A donor in a flat parabolic wire and a perpendicular magnetic field

The confinement has ω_x = 0.25, and B = 1 lies along z. In effective atomic units and without spin, H = ½(p + A)² + 0.03125x² − 1/r, with A = (0, x). Enclose E, the second level with odd parity under (x, y) → (−x, −y), in the 2D continuum.

Bounds, including intermediate ones, are rounded outwards (lower ones down, upper ones up). Gaps and percentages come from the printed numbers.

Expanded, H = H₀ − 1/r with H₀ = ½p² + 0.53125x² + x p_y. Its normal modes have Ω⁴ − 1.0625Ω² = 0, or Ω = 0 and 1.0308. So its spectrum in the sector starts at E₀ ≈ 0.5154.

Giving 0.027p² to the attraction puts its level n = 3/2 at −(2/9)/0.054. Then H₀ − 0.027p² has Ω⁴ − 1.00513Ω² = 0, or Ω = 0 and 1.00256, so it's at least 0.5012. Together, E ≥ −3.6141.

To prove E ≥ ε, show that H − ε has at most one negative eigenvalue. For a share t of the kinetic energy, write H − ε = [t(p² + λ²)/2 − 1/r] + W. The bracket is diagonal in the Sturmians, which are Coulomb functions with the common exponent λ and ⟨1/r⟩ = 1. Its entries are tλn − 1, with n = radial nodes + |m| + ½, so only the first few are negative. If W ≥ 0, then W ≥ WP(PWP)⁻¹PW for any projector P (Aronszajn), and with P on a few Sturmians that leaves a finite matrix. For one function φ, with w = ⟨s, Wφ⟩ on each Sturmian s, the determinant changes sign, so that one negative eigenvalue is lifted, if ⟨φ, Wφ⟩ + Σw²/(tλn − 1) < 0. Sturmians left out of a table have w = 0.

Take t = 0.045, λ = 10 and ε = −1.8. Then H₀ − 0.0225p² has Ω⁴ − 1.0147Ω² = 0, or Ω = 0 and 1.0073, so it's at least 0.50365. That is at least ε + tλ²/2 = 0.45, so W ≥ 0. For the single Sturmian φ with n, m = 3/2, 1,
  Wφ = [14.325/r − 48.2 + 0.53125x² + x p_y]φ.
The table has each operator's element between s and φ at λ = 1. By scaling, w is their sum with the weights −48.2/10 = −4.82, 0.53125/10³ = 0.00053125 and 1/10 = 0.1, plus 14.325 for s = φ.
s (n, m) | overlap | x² | x p_y | w | tλn − 1 | w²/(tλn − 1)
3/2, 1 | 3/2 | 15/4 | 3/4 | 7.172 | −0.325 | −158.3
3/2, −1 | 0 | 15/8 | 0 | 9.961e-4 | −0.325 | −3.1e-6
5/2, 1 | −√3/2 | −15√3/4 | −√3/4 | 4.127 | 0.125 | 136.3
5/2, −1 | 0 | −15√3/8 | √3/4 | 0.04158 | 0.125 | 0.014
7/2, 1 | 0 | 15√6/8 | 0 | 0.002440 | 0.575 | 1.0e-5
7/2, −1 | 0 | 15√6/16 | −√6/8 | −0.02940 | 0.575 | 0.0015
7/2, 3 | 0 | 21√10/16 | 3√10/8 | 0.1208 | 0.575 | 0.025
9/2, 1 | 0 | −3√10/8 | 0 | −6.300e-4 | 1.025 | 3.9e-7
9/2, −1 | 0 | −3√10/16 | 0 | −3.150e-4 | 1.025 | 9.7e-8
9/2, 3 | 0 | −3√70/16 | 0 | −8.334e-4 | 1.025 | 6.8e-7
The last column and ⟨φ, Wφ⟩ = 7.172 add up to −15 < 0. That lifts one of the two negative eigenvalues, so E ≥ −1.8.

Now P takes all Sturmians with n ≤ N. The upper bound is Rayleigh–Ritz's in the same shells, with its own λ, and both are checked in interval arithmetic.
N | functions | λ | t | lower | upper | gap/binding | seconds, given λ
3/2 | 2 | 9 | 0.05 | −1.6 | 1.3 | 8.6 | 0.01
5/2 | 4 | 6.5 | 0.052 | −0.60 | 1.3 | 5.7 | 0.01
7/2 | 8 | 5 | 0.054 | −0.18 | 0.53 | 2.1 | 0.01
11/2 | 18 | 4 | 0.047 | 0.121 | 0.32 | 0.59 | 0.01
15/2 | 32 | 4 | 0.0432 | 0.158 | 0.228 | 0.21 | 0.02
21/2 | 60 | 4 | 0.042 | 0.168 | 0.1887 | 0.062 | 0.02
29/2 | 112 | 4 | 0.0411 | 0.1748 | 0.18028 | 0.016 | 0.06
41/2 | 220 | 4 | 0.04 | 0.17931 | 0.179595 | 8.5e-4 | 0.08
57/2 | 420 | 4 | 0.04 | 0.1795810 | 0.17958239 | 4.1e-6 | 0.3
73/2 | 684 | 4 | 0.04 | 0.1795823381 | 0.1795823430 | 1.5e-8 | 0.9
With E₀ ≈ 0.515388203202, the binding energy obeys 0.3358058602 ≤ E₀ − E ≤ 0.3358058652, and relative gaps use its lower end. The earlier lower bounds fall short of the best upper one by 1130% (shared kinetic energy) and 590% (one-function projection).

Keeping only the lowest angular momenta, at N = 41/2 and the same λ, with t searched afresh:
max abs(m) | its weight in ψ at N = 73/2 (uncertified) | lower | upper
1 | 0.4446 | none found | 1.033
3 | 0.4265 | 0.118 | 0.32
5 | 0.1069 | 0.164 | 0.213
7 | 0.0183 | 0.1734 | 0.1891
9 | 0.0030 | 0.1767 | 0.1825

The best Ritz function's moments (uncertified) are ⟨1/r⟩ ≈ 0.407, ⟨x²⟩ ≈ 2.04, ⟨y²⟩ ≈ 5.77 and ⟨L_z⟩ ≈ −1.52.

Other levels, bounded the same way:
sector | level | lower | upper | level − E ≥ | ≤
even m | 1 | −1.94981 | −1.94980 | −2.12940 | −2.12938
odd m | 1 | −0.16493 | −0.16492 | −0.34452 | −0.34450

Varying B:
B | E₀ | binding at least | at most
0.35 | 0.2151 | 0.16256 | 0.16257
0.7 | 0.3717 | 0.26148 | 0.26149
1 | 0.5154 | 0.33580 | 0.33581
1.4 | 0.7111 | 0.41932 | 0.41934